Quantum bond vibrations in the dianion of stilbene, C₁₄H₁₂²⁻

In a Su–Schrieffer–Heeger model without Coulomb terms, 16 π electrons in all, each of spin ½, move on 14 carbon atoms, bonded along 1–2–3–4–5–6–7–8–9–10–11–12–13–14–9, 1–6. The one-electron matrix h has −t on each of the 15 bonds, and each t is the coordinate of its own untruncated oscillator, with the potential (t − 1)²/κ and the quantum ω. In units of an unstrained bond's hopping, κ = 0.8 and ω = 0.1. Enclose the ground energy E, counted from the free oscillators' zero-point energy.

Bounds are rounded outwards (lower ones down, upper ones up), and both terms of a bond's energy are rounded so as to lower it. The tables' gaps come from the printed numbers.

At t = 1, det(x + h) = (x − 1)²(x + 1)²(x⁵ − x⁴ − 6x³ + 5x² + 7x − 4)(x⁵ + x⁴ − 6x³ − 5x² + 7x + 4). The occupied Hückel levels are −2.211, −2.064, −1.505, −1.155, −1.000, −1.000, −0.504, 0.504, which before rounding give −17.869. A Lewis structure that doubles 1–6, 2–3, 4–5, 7–8, 9–14, 10–11, at t = 1.8, gives E ≤ −6·2.8 = −16.8.

At any geometry the electrons' energy is at least −tr|X| + 2μ, with X = h − μ, and tr|X| ≤ tr(A + XA⁻¹X)/2 for every matrix A > 0. That is quadratic in the t's, so H lies above a set of softened harmonic oscillators. For μ = 0 and a diagonal A, each atom adds −A/2. A bond gains −ct², with c the mean of 1/A on its two atoms, and its ground energy is −c/(1 − κc) + (ω/2)(√(1 − κc) − 1).
A = 2.3, as in McClelland's bound, gives E ≥ −14·1.15 − 15(0.6667 + 0.0097) = −26.246. Better, take A = 2.2 on the twelve atoms with two bonds and 2.6 on the two atoms with three bonds:
nine bonds of type 2–2: c = 5/11, 1 − κc = 7/11, energy −0.7143 − 0.0102
six bonds of type 2–3: c = 60/143, 1 − κc = 95/143, energy −0.6316 − 0.0093
So E ≥ −(12·2.2 + 2·2.6)/2 − 9·0.7245 − 6·0.6409 = −26.1659.

From above, relaxing the bonds to t = 1 + κp, with p the bond order, moves the levels to −3.23, −3.05, −2.21, −1.66, −1.59, −1.59, −0.60, 0.60, at an elastic cost of 4.409. From the unrounded levels, that determinant gives E ≤ −22.261, and mixing in states with one phonon and one electron–hole pair gives E ≤ −22.323 (30 ms). The unrounded levels' HOMO–LUMO gap goes from 0.496 to 0.991. The tables give upper minus lower bound relative to the upper bound's gain over Hückel, here 4.454. The choice A = |X|, with μ at the Fermi level, makes the inequality exact at one geometry. At the relaxed one its diagonal is 1.98, 2.07, 2.01, 2.07, 1.98, 2.36, 1.95, 1.95, 2.36, 1.98, 2.07, 2.01, 2.07, 1.98. The first two rows are worked above, and each later bound is a separate certificate with a full matrix A.
A | E ≥ | gap
a number | −26.246 | 88%
by number of bonds | −26.1659 | 86%
|X| with every t ≈ 1.48 | no bound: the oscillators are unstable | undefined
|X| at the relaxed geometry | −22.605 | 6.3%
optimized (40 ms) | −22.571 | 5.6%

At the relaxed geometry the comparison potential touches the true one and is convex, so for classical nuclei that geometry is the global minimum (to 10⁻⁶ in energy). The optimized A leaves frequencies of 0.42, 0.47, 0.47, 0.51, 0.54, 0.57, 0.59, 0.59, 0.63, 0.68, 0.68, 0.72, 0.73, 0.76, 0.78 times ω. Against the determinant it loses 0.310, 4.6% of that in the potential's minimum and 95.4% in zero-point energy, while the phonon admixture gains 0.062. Uncertified:
bonds | Hückel p | relaxed t | mean t in the lower bound
1–2, 4–5, 10–11, 13–14 | 0.72 | 1.59 | 1.57
1–6, 5–6, 9–10, 9–14 | 0.48 | 1.37 | 1.38
2–3, 3–4, 11–12, 12–13 | 0.61 | 1.48 | 1.48
6–7, 8–9 | 0.62 | 1.53 | 1.49
7–8 | 0.44 | 1.33 | 1.37

one change | range of relaxed t | E ≥, relaxed A | E ≥, optimized A | E ≤ | gap
ω = 0.03 | as above | −22.365 | −22.358 | −22.280 | 1.8%
ω = 0.3 | as above | −23.292 | −23.120 | −22.426 | 15%
ω = 0.5 | as above | −23.978 | −23.611 | −22.512 | 24%
ω = 1 | as above | −25.695 | −24.699 | −22.678 | 42%
κ = 0.1 | 1.04 to 1.07 | −18.469 | −18.467 | −18.427 | 7.2%
κ = 0.2 | 1.09 to 1.15 | −19.065 | −19.060 | −18.984 | 6.8%
κ = 0.3 | 1.13 to 1.22 | −19.658 | −19.649 | −19.541 | 6.5%
κ = 1.2 | 1.48 to 1.90 | unstable | −24.902 | −24.549 | 5.3%
κ = 1.5 | 1.58 to 2.13 | unstable | −26.670 | −26.220 | 5.4%